Ising model on the double hcp lattice, with J₁, J₁′, J₁″ and J₃

The infinite double hcp lattice has sites (0,0,0), (0,0,2) of type A and (0,1,−1), (1,0,1) of type B, repeated with periods (1,1,0), (−1,2,0) and (0,0,4), with metric R² = x² + xy + y² + 2z². Each site has a spin σ = ±1, and H = Σ J σᵢσⱼ, counting each pair once, with couplings labelled by symmetry class.

class | R² | example | pairs per site
1 | 3 | (0,0,0) to (1,0,1), A–B | 3
1′ | 3 | (0,0,0) to (1,1,0), A–A | 3/2
1″ | 3 | (1,0,1) to (0,2,1), B–B | 3/2
3 | 8 | (0,0,0) to (0,0,2), A–A | 1/2

Bound the ground-state energy per site, E₀, for (J₁, J₁′, J₁″, J₃) = (−10, 3, 8, 9), (3, 3, 1, 2), (5, 5, −3, 1) and (4, 2, 4, −3).

With spatial averages C = ⟨σᵢσⱼ⟩, the energy per site is E = 3J₁C₁ + (3/2)J₁′C₁′ + (3/2)J₁″C₁″ + (1/2)J₃C₃. An inequality that holds in every state of a small cluster can be averaged over all the cluster's symmetry images. That makes it a linear constraint on these moments in any configuration, periodic or not. Below, a, b, c, … are the values on a cluster's sites, in order, and brackets give the classes of their pairs. Each step adds a constraint that the last optimum violates, and minimizes E again. The steps were picked from a wider search, with the final certificate known.

For (−10, 3, 8, 9), E = −30C₁ + (9/2)C₁′ + 12C₁″ + (9/2)C₃. Term by term, E ≥ −51 at the moments (C₁, C₁′, C₁″, C₃) = (1, −1, −1, −1).
On the equilateral triangle a (0,0,0), b (0,−1,1), c (1,0,1) [ab, ac in class 1; bc in 1″], ⟨(b+c−a)²⟩ = 3 − 4C₁ + 2C₁″ ≥ 1, as the sum is odd, so L₁ = 1 − 2C₁ + C₁″ ≥ 0. It was −2 at the last optimum; now linear programming gives E ≥ −27 at (1, −1, 1, −1).
On the triangle a (0,0,0), b (1,0,1), c (0,0,2) [ab, bc in 1; ac in 3], (a−b+c)² ≥ 1 gives L₂ = 1 − 2C₁ + C₃ ≥ 0. It was −2; now E ≥ −21 at (0, −1, −1, −1).
On (2,−1,0), (0,0,0), (1,1,0) [all pairs in class 1′], (a+b+c)² ≥ 1 gives L₃ = 1 + 3C₁′ ≥ 0. It was −2; now E ≥ −18 at (0, −1/3, −1, −1).
On (1,0,1), (2,1,1), (0,2,1) [all pairs in class 1″], (a+b+c)² ≥ 1 gives L₄ = 1 + 3C₁″ ≥ 0. It was −2; now E ≥ −17 at (1/3, −1/3, −1/3, −1/3).
On the triangular bipyramid a (0,0,0), b (0,−1,1), c (1,0,1), d (−1,1,1), e (0,0,2) [ab, ac, ad, be, ce, de in 1; bc, bd, cd in 1″; ae in 3], ⟨(b+c+d−a−e)²⟩ = 5 − 12C₁ + 6C₁″ + 2C₃ ≥ 1, so L₅ = 2 − 6C₁ + 3C₁″ + C₃ ≥ 0. It was −4/3; now E ≥ −15 at (1, −1/3, 1, 1).
On (0,0,0), (1,1,0), (1,0,1) [ac, bc in 1; ab in 1′], (a+b−c)² ≥ 1 gives L₆ = 1 − 2C₁ + C₁′ ≥ 0. It was −4/3; now E ≥ −35/3 at (1/3, −1/3, 1/9, −1/3).
The certificate is E + 35/3 = (1/2)L₂ + (2/3)L₃ + 4L₅ + (5/2)L₆, in which no term is negative. From above, a search of periodic cells suggests σ = −1 only at (0,0,0), (1,1,0), (1,4,0), (0,−1,1), (1,0,1), (−1,1,1), (0,0,2), (−1,2,2), (2,2,2), (1,−1,3), (−1,0,3), (0,1,3), with periods (3,−3,0), (3,3,0), (0,0,4) (24-site cell). Per cell 24 of 72, 24 of 36, 16 of 36 and 8 of 12 pairs are antiparallel, which matches the optimum, so E₀ = −35/3.
Relative to the ordering energy (a uniformly random configuration’s energy minus this one’s), 35/3, the gap went 337%, 131%, 80%, 54%, 46%, 29%, 0, and dropping one constraint reopens it to 2.9% (L₂), 11% (L₃), 46% (L₅) or 29% (L₆). For general couplings the multipliers are (J₃ − J₁″)/2 on L₂, (3J₁ + 3J₁′ + 2J₁″ + J₃)/6 on L₃, J₁″/2 on L₅ and (−3J₁ − 2J₁″ − J₃)/2 on L₆. Varying J₃ alone, the proof holds for 8 ≤ J₃ ≤ 14. Below 8 the structure is beaten by σ = −1 only where x + y + z ≡ 0 mod 2 (8-site cell), with moments (1/3, −1/3, −1/3, 1).

For (3, 3, 1, 2), E = 9C₁ + (9/2)C₁′ + (3/2)C₁″ + C₃. With L₁ to L₆, E ≥ −12 at (−1, −1/3, −1/3, −1).
On the sites of L₆, (a+b+c)² ≥ 1 gives L₇ = 1 + 2C₁ + C₁′ ≥ 0. It was −4/3; now E ≥ −6 at (−1, 1, −1/3, −1).
On the sites of L₂, (a+b+c)² ≥ 1 gives L₈ = 1 + 2C₁ + C₃ ≥ 0. It was −2; now E ≥ −16/3 at (−1/3, −1/3, −1/3, −1/3).
On the sites of L₅, ⟨(a+b+c+d+e)²⟩ = 5 + 12C₁ + 6C₁″ + 2C₃ ≥ 1, so L₉ = 2 + 6C₁ + 3C₁″ + C₃ ≥ 0. It was −4/3; now E ≥ −14/3 at (−1/3, −1/3, 1/9, −1/3).
The certificate is E + 14/3 = (2/3)L₃ + (5/2)L₇ + (1/2)L₈ + (1/2)L₉. Take σ = −1 only at (0,0,0), (−1,2,0), (2,2,0), (2,1,1), (0,2,1), (1,3,1), (0,0,2), (1,1,2), (1,4,2), (2,0,3), (1,2,3), (0,4,3), with periods (3,−3,0), (3,3,0), (0,0,4) (24-site cell). Per cell 48 of 72, 24 of 36, 16 of 36 and 8 of 12 pairs are antiparallel, which matches the optimum, so E₀ = −14/3.
Relative to the ordering energy, 14/3, the gap went 157%, 29%, 14%, 0, and dropping one constraint reopens it to 29% (L₃), 71% (L₇), 7.1% (L₈) or 14% (L₉). The simpler choice of σ = −1 only where x + y ≡ 0 mod 2 (8-site cell) has moments (−1/3, −1/3, −1/3, 1), so the certificate's nonzero term is L₈ = 4/3, and it lies (1/2)·(4/3) = 2/3 above the lower bound.

For (5, 5, −3, 1), E = 15C₁ + (15/2)C₁′ − (9/2)C₁″ + (1/2)C₃. With L₁ to L₉, E ≥ −73/6 at (−1/3, −1/3, 1, −1/3).
The certificate is E + 73/6 = (1/6)L₃ + 7L₇ + (1/2)L₈ + (9/2)(1 − C₁″). Take σ = +1 only where 4x + 3z ≡ 0, 2, 4, 10 mod 12 (12-site cell). Per cell 24 of 36, 12 of 18, 0 of 18 and 4 of 6 pairs are antiparallel, which matches the optimum, so E₀ = −73/6.
Relative to the ordering energy, 73/6, dropping one constraint reopens the gap to 2.7% (L₃), 77% (L₇) or 2.7% (L₈). For general couplings the multipliers are (3J₁′ + J₃ − 3J₁)/6 on L₃, (3J₁ − J₃)/2 on L₇, J₃/2 on L₈ and −3J₁″/2 on (1 − C₁″). Varying J₃ alone, the proof holds for 0 ≤ J₃ ≤ 15. Below 0 the structure is beaten by σ = −1 on type A and σ = +1 on type B, with moments (−1, 1, 1, 1).

For (4, 2, 4, −3), E = 12C₁ + 3C₁′ + 6C₁″ − (3/2)C₃. With L₁ to L₉, E ≥ −17/2 at (−1/3, −1/3, −1/3, 1).
The certificate is E + 17/2 = L₄ + 3L₇ + L₉ + (5/2)(1 − C₃). Take σ = −1 only where x + y ≡ 0 mod 2 (8-site cell). Per cell 16 of 24, 8 of 12, 8 of 12 and 0 of 4 pairs are antiparallel, which matches the optimum, so E₀ = −17/2.
Relative to the ordering energy, 17/2, dropping one constraint reopens the gap to 47% (L₉). Dropping just L₄ or L₇ costs nothing. As C₁ = −1/3 − (1/6)L₄ + (1/6)L₉ + (1/6)(1 − C₃), any configuration within ε of E₀ has −1/3 − (1/6)ε ≤ C₁ ≤ −1/3 + (1/6)ε.

The searches whose results were kept took 0.6 s.